A moment bootstrap for the attractive Hubbard model on a chain with hexagons and five sites per cell at n = 1

Spin-½ electrons move on an infinite one-dimensional lattice with sites A, B, C, D and E in each cell. Each cell's bonds, with the far end's cell offset in brackets, are of four types:
  α: A–E, C–E
  β: B–D
  γ: D–E
  δ: B–E(1), E–B(1)
Coordination numbers are 1 for A and C, 3 for B, 2 for D, and 5 for E.

  H = −Σ_bonds t T_ij + Σ_sites (U/2) q_i²,

with T_ij = Σ_σ (c†_iσ c_jσ + h.c.) and q_i = n_i − 1. Here t = 1 and U = −8. There is n = 1 electron per site, and e is the ground-state energy per site. Which families of operators raise the lower bound on e most?

Bounds on e are rounded outwards (lower ones down, upper ones up). Gaps and percentages come from the rounded bounds.

For any operators O_a, the matrix ⟨O_a† O_b⟩ is positive semidefinite. The expectation values (moments) of a ground state averaged over the symmetries of H, particle–hole included, obey this. So the least energy of all symmetric moments that do, and that have the given density, is a lower bound, which a sum of squares certifies. Sites are named by position, so B1 is site B of cell 1. The equations of motion
  [c↑(A0), H] = −8(n↓(A0) − ½) c↑(A0) − c↑(E0),
  [c↑(B1), H] = −[c↑(E0) + c↑(D1) + c↑(E2)] − 8(n↓(B1) − ½) c↑(B1),
  [c↑(D0), H] = −[c↑(B0) + c↑(E0)] − 8(n↓(D0) − ½) c↑(D0)
suggest which O to try.

Positive density matrices on single bonds, kept throughout, give e ≥ −5.1241. At that optimum the amplitudes g = ⟨c†_i↑ c_j↑⟩ around site E have Σg² = 5 × 0.3841² ≈ 0.738, above Pauli's limit ⟨n↑⟩(1 − ⟨n↑⟩) = 0.500 × 0.500 ≈ 0.250. Operators are taken from windows: those of radius 0 to 3, counted in bonds, around the site E0 hold 1, 6, 11 and 21 sites. Taking as O every c_i and c†_i in the largest window gives −4.8595. That optimum has Σg² = 2 × 0.194² + 3 × 0.236² ≈ 0.242. The site is empty, spin up, spin down or doubly occupied with probabilities 0.470, 0.030, 0.030 and 0.470, for which Cauchy–Schwarz allows 0.030(√0.470 + √0.470)² ≈ 0.056, so no state has these moments. Adding b_iσ = (2n_i,−σ − 1)c_iσ gives −4.4761. With windows of radius 0, 1, 2 and 3 this bound is −5.1241, −4.6115, −4.4829 and −4.4761.

Upper bounds come from trial states. Uncorrelated sites, filled at random so as to minimize just the on-site terms, have energy −4. A BCS state (on-site pair amplitudes up to 0.49) gives e ≤ −4.2893. Matrix-product states of bond dimension 16, 40 and 100 give e ≤ −4.3363, −4.3415 and −4.3428. A gap is the distance from a lower bound to −4.3428, relative to the energy −4 + 4.3428 = 0.3428 gained over the uncorrelated sites.

Each round now tries every remaining family and keeps the best. One-site operators fill the window of radius 3, and the others that of radius 2, which has 10 bonds. Here a pair i, j is a bond; a triple i, j, k is any three connected sites; l is two bonds from i; S is the spin. Adjoints and all spin components are included. The 4-site ρ is the density matrix of the sites A0 B0 D0 E0 and A0 C0 E0 B1. A ground state also has ⟨[H, O]⟩ = 0, which is tried for number-conserving O of low degree whose equation needs no new moments. Trials above a size limit were skipped. Each entry is the rise of the rounded lower bound, in percent of the distance 0.1333 from −4.4761 to the upper bound, and 0 stands for anything under 0.05.
family | new moments at first | round 1 | round 2 | round 3 | round 4 | round 5 | round 6
{n_i, n_i², S_i, c†_i c_j} | 272 | 2.6 | 0 | 0 | 0 | not tried | not tried
{c_i c_i, c_i c_j} | 88 | 2.3 | 0 | 0 | 0 | 0.5 | 0.3
q_i c_j | 156 | 17.1 | 7.8 | 4.2 | 2.1 | not tried | not tried
S_i c_j | 180 | 32.6 | kept | kept | kept | kept | kept
c†_i c_j c_j | 151 | 16.2 | 6.0 | 3.0 | 3.1 | kept | kept
S_i S_j | 55 | 0 | 0 | 0 | 0 | 0 | 0
S_i b_j | 180 | 23.4 | 19.9 | kept | kept | kept | kept
c†_i c_j c_k | 1182 | 6.4 | not tried | not tried | not tried | not tried | not tried
c_i c_l | 145 | 0 | 0 | 0 | 0 | 0 | 0
S_i c_l | 455 | 13.1 | 19.6 | 11.1 | not tried | not tried | not tried
4-site ρ | 712 | 24.7 | 19.1 | 11.6 | kept | kept | kept
⟨[H, O]⟩ = 0 | 0 | 0.9 | 1.7 | 3.0 | 1.2 | 1.7 | kept

In the ladder each row adds to those above it. The last columns are some uncertified means at one optimum. Sums and limits use their unrounded values.
added | moments | largest matrix | seconds for this solve alone | lower bound | gap | q_i² on A and C | T_ij on α | T_ij on β | T_ij on γ | T_ij on δ | Σg² | its Cauchy–Schwarz limit
bonds only | 28 | 4 | <0.1 | −5.1241 | 228% | 0.820 | 1.536 | 1.536 | 1.536 | 1.536 | 0.738 | 0.148
c_i | 46 | 21 | <0.1 | −4.8595 | 151% | 0.960 | 0.776 | 0.943 | 0.943 | 0.943 | 0.242 | 0.056
b_i | 108 | 42 | <0.1 | −4.4761 | 39% | 0.965 | 0.685 | 0.764 | 0.644 | 0.604 | 0.130 | 0.134
S_i c_j | 288 | 62 | 0.1 | −4.4326 | 26% | 0.965 | 0.632 | 0.738 | 0.632 | 0.595 | 0.119 | 0.141
S_i b_j | 547 | 82 | 0.2 | −4.4061 | 18% | 0.970 | 0.585 | 0.784 | 0.597 | 0.583 | 0.108 | 0.141
4-site ρ | 1198 | 82 | 1 | −4.3907 | 14% | 0.963 | 0.563 | 0.778 | 0.590 | 0.576 | 0.103 | 0.135
c†_i c_j c_j | 1414 | 102 | 3 | −4.3866 | 13% | 0.964 | 0.557 | 0.772 | 0.576 | 0.568 | 0.100 | 0.131
⟨[H, O]⟩ = 0 | 1414 | 102 | 3 | −4.3843 | 12% | 0.963 | 0.565 | 0.787 | 0.579 | 0.572 | 0.102 | 0.135
{c_i c_i, c_i c_j} | 1475 | 102 | 3 | −4.3839 | 12% | 0.963 | 0.570 | 0.787 | 0.573 | 0.570 | 0.102 | 0.135
A spin with five neighbours has Σ_j S_i·S_j ≥ −1.75. In the row 'c_i', site E holds a spin with probability 0.060, which allows −0.105, yet the sum is −0.192. The later rows respect this to 0.01 at that site.

From the bound −4.3839 after round 6, leaving out c_i costs 0.0224; b_i costs 0.0190; S_i c_j costs 0.0189; 4-site ρ costs 0.0118; S_i b_j costs 0.0091; c†_i c_j c_j costs 0.0052; ⟨[H, O]⟩ = 0 costs 0.0020; {c_i c_i, c_i c_j} costs 0.0004.

The gap 0.0411 of the best bound splits among the terms of H by the difference of their uncertified means:
term | coefficient per site | mean in the bound | in the best trial state | part of the gap
q_i² on A and C | −1.6 | 0.9626 | 0.9631 | −0.0008
q_i² on B | −0.8 | 0.8877 | 0.9051 | −0.0139
q_i² on D | −0.8 | 0.9182 | 0.9263 | −0.0065
q_i² on E | −0.8 | 0.8388 | 0.8630 | −0.0194
T_ij on α bonds | −0.4 | 0.5702 | 0.5775 | −0.0029
T_ij on β bonds | −0.2 | 0.7867 | 0.7285 | 0.0116
T_ij on γ bonds | −0.2 | 0.5730 | 0.4733 | 0.0199
T_ij on δ bonds | −0.4 | 0.5699 | 0.4376 | 0.0529
These approximate parts add up to 0.0409.

Result: −4.3839 ≤ e ≤ −4.3428, a gap of 12%. The best mean-field energy found, −4.2893, is too high by 0.0535 to 0.0946.